Bounds from concavity in the mass-imbalanced Hubbard model on a chain with triangles and five sites per cell at n = 1

Spin-½ electrons move on an infinite one-dimensional lattice with sites A, B, C, D and E in each cell. Each cell's bonds, with the far end's cell offset in brackets, are of four types:
  α: A–C, A–E
  β: B–D
  γ: C–D, D–E, C–D(1), E–D(1)
  δ: C–E
Coordination numbers are 2 for A, 1 for B, 4 for C and E, and 5 for D.

  H = Σ_bonds [−t↑ T↑_ij − t↓ T↓_ij] + Σ_sites U d_i,

with T↑_ij = c†_i↑ c_j↑ + h.c., T↓_ij = c†_i↓ c_j↓ + h.c., n_i = n_i↑ + n_i↓ and d_i = n_i↑ n_i↓. Here t↑ = 1, t↓ = 0.4 and U = 4. There is n = 1 electron per site, with any magnetization, and e is the ground-state energy per site. What do energy bounds at other values of U prove about w = ⟨∂H/∂U⟩ per site, in any ground state at U = 4?

Bounds on e and w are rounded outwards (lower ones down, upper ones up). Gaps come from the printed numbers.

Here w = 0.2⟨d_i on A⟩ + 0.2⟨d_i on B⟩ + 0.4⟨d_i on C and E⟩ + 0.2⟨d_i on D⟩, averaged over equivalent terms. The ground state at U = 4 is a trial state at any other U, so e(U) ≤ e(4) + (U − 4)w. A lower bound at a larger U therefore limits w from below, and one at a smaller U from above.

Lower bounds come from Anderson's argument. In a symmetry-averaged state equivalent terms have equal means, so one cell of H − μ Σ n_i has the same mean as any cluster operator h with the same total coefficient for each type of term. That mean is at least the lowest level of h over all particle numbers, or the sum of these if several clusters share h. The equivalent sites are C ~ E. The coefficients are optimized on the sites A0 C0 D0 E0 (I) and B0 C0 D0 E0 (II), and then on A0 C0 D0 E0 B1 C1 D1 E1, there with T_ij and S_i·S_j allowed on further pairs (T_ij = Σ_σ (c†_iσ c_jσ + h.c.) and S_i the spin at i), in 20 s a point. Sites are named by position, so B1 is site B of cell 1. Upper bounds are from matrix-product states of bond dimension up to 56. The gap between the two is given relative to the energy that the upper bound gains over uncorrelated sites, filled at random so as to minimize just the on-site terms. These have energy 0.

At U = 4, with sites numbered from 1 as listed, the coefficients on four sites, at μ = 1.94, round to
  h on I = −0.8(T↓_12 + T↓_14)/2 − 0.83(T↓_23 + T↓_34)/2 − 0.23 T↓_24 − 2(T↑_12 + T↑_14)/2 − 2.4(T↑_23 + T↑_34)/2 − 0.81 T↑_24 + 4 d_1 + 6.94(d_2 + d_4)/2 + 0.69 d_3 − 1.94 n_1 − 2.65(n_2 + n_4)/2 − 0.17 n_3.
  h on II = −0.4 T↓_13 − 0.77(T↓_23 + T↓_34)/2 − 0.17 T↓_24 − T↑_13 − 1.6(T↑_23 + T↑_34)/2 − 0.19 T↑_24 + 4 d_1 + 1.06(d_2 + d_4)/2 + 3.31 d_3 − 1.94 n_1 − 1.23(n_2 + n_4)/2 − 1.77 n_3.
With 0, 1, 2, … electrons the lowest levels are about 0.00, −3.92, −5.73, −6.49, −6.614, −6.03, −4.43, −1.48, 2.11 on I; 0.00, −3.15, −4.78, −5.76, −6.082, −6.080, −5.98, −4.51, −1.51 on II. The proved minima give e ≥ [−6.6136 − 6.0824 + 1.94 × 5]/5 ≥ −0.600.

At U = 8, the coefficients on four sites, at μ = 3.52, round to
  h on I = −0.8(T↓_12 + T↓_14)/2 − 0.75(T↓_23 + T↓_34)/2 − 0.14 T↓_24 − 2(T↑_12 + T↑_14)/2 − 2.2(T↑_23 + T↑_34)/2 − 0.76 T↑_24 + 8 d_1 + 13.57(d_2 + d_4)/2 + 1.1 d_3 − 3.52 n_1 − 4.78(n_2 + n_4)/2 + 0.2 n_3.
  h on II = −0.4 T↓_13 − 0.85(T↓_23 + T↓_34)/2 − 0.26 T↓_24 − T↑_13 − 1.8(T↑_23 + T↑_34)/2 − 0.24 T↑_24 + 8 d_1 + 2.43(d_2 + d_4)/2 + 6.9 d_3 − 3.52 n_1 − 2.26(n_2 + n_4)/2 − 3.72 n_3.
The levels are about 0.00, −4.98, −7.72, −9.205, −9.207, −7.87, −4.44, 0.72, 6.47 on I; 0.00, −4.90, −7.96, −9.54, −10.262, −10.259, −9.94, −6.77, −1.67 on II. The proved minima give e ≥ [−9.2066 − 10.2620 + 3.52 × 5]/5 ≥ −0.374.

The table's other lower bounds, including all those on 8 sites, come from separate certificates that are not shown. Unless stated otherwise, what follows uses the better lower bound in each row.
U | lower bound, 4 sites | lower bound, 8 sites | upper bound | gap
0 | −1.196 | −1.004 | – | –
1 | −0.945 | −0.766 | – | –
2 | −0.801 | −0.608 | −0.557 | 9.2%
3 | −0.690 | −0.496 | – | –
4 | −0.600 | −0.413 | −0.374 | 10%
6 | −0.465 | −0.301 | – | –
8 | −0.374 | −0.233 | −0.212 | 9.9%
12 | −0.263 | −0.158 | – | –
16 | −0.201 | −0.119 | – | –

The chords from U = 4 are:
  to 0: w ≤ (−0.374 + 1.004)/4 ≤ 0.158
  to 1: w ≤ (−0.374 + 0.766)/3 ≤ 0.131
  to 2: w ≤ (−0.374 + 0.608)/2 ≤ 0.117
  to 3: w ≤ (−0.374 + 0.496) ≤ 0.122
  to 6: w ≥ (−0.301 + 0.374)/2 ≥ 0.036
  to 8: w ≥ (−0.233 + 0.374)/4 ≥ 0.035
  to 12: w ≥ (−0.158 + 0.374)/8 ≥ 0.027
  to 16: w ≥ (−0.119 + 0.374)/12 ≥ 0.021
So 0.036 ≤ w ≤ 0.117, from U = 6 and 2. The trial state has 0.066 (uncertified). With four sites the range is 0.014 to 0.191. The short chord to 3 is not the best, and over so small a step the gap 0.039 amounts to 0.039 in w.

At U = 2 the best chords go to 4 and 1: w ≥ (−0.413 + 0.557)/2 ≥ 0.072 and w ≤ (−0.557 + 0.766) ≤ 0.209, against 0.142 in the trial state.
At U = 8 the best chords go to 12 and 6: w ≥ (−0.158 + 0.212)/4 ≥ 0.013 and w ≤ (−0.212 + 0.301)/2 ≤ 0.045, against 0.024 in the trial state.
Thus w falls by at least 0.027 from U = 2 to 8. Concavity also fills in the table: e(5) is at least the average of −0.413 and −0.301, so at least −0.357, and at most −0.374 + 1 × (0.117) ≤ −0.257.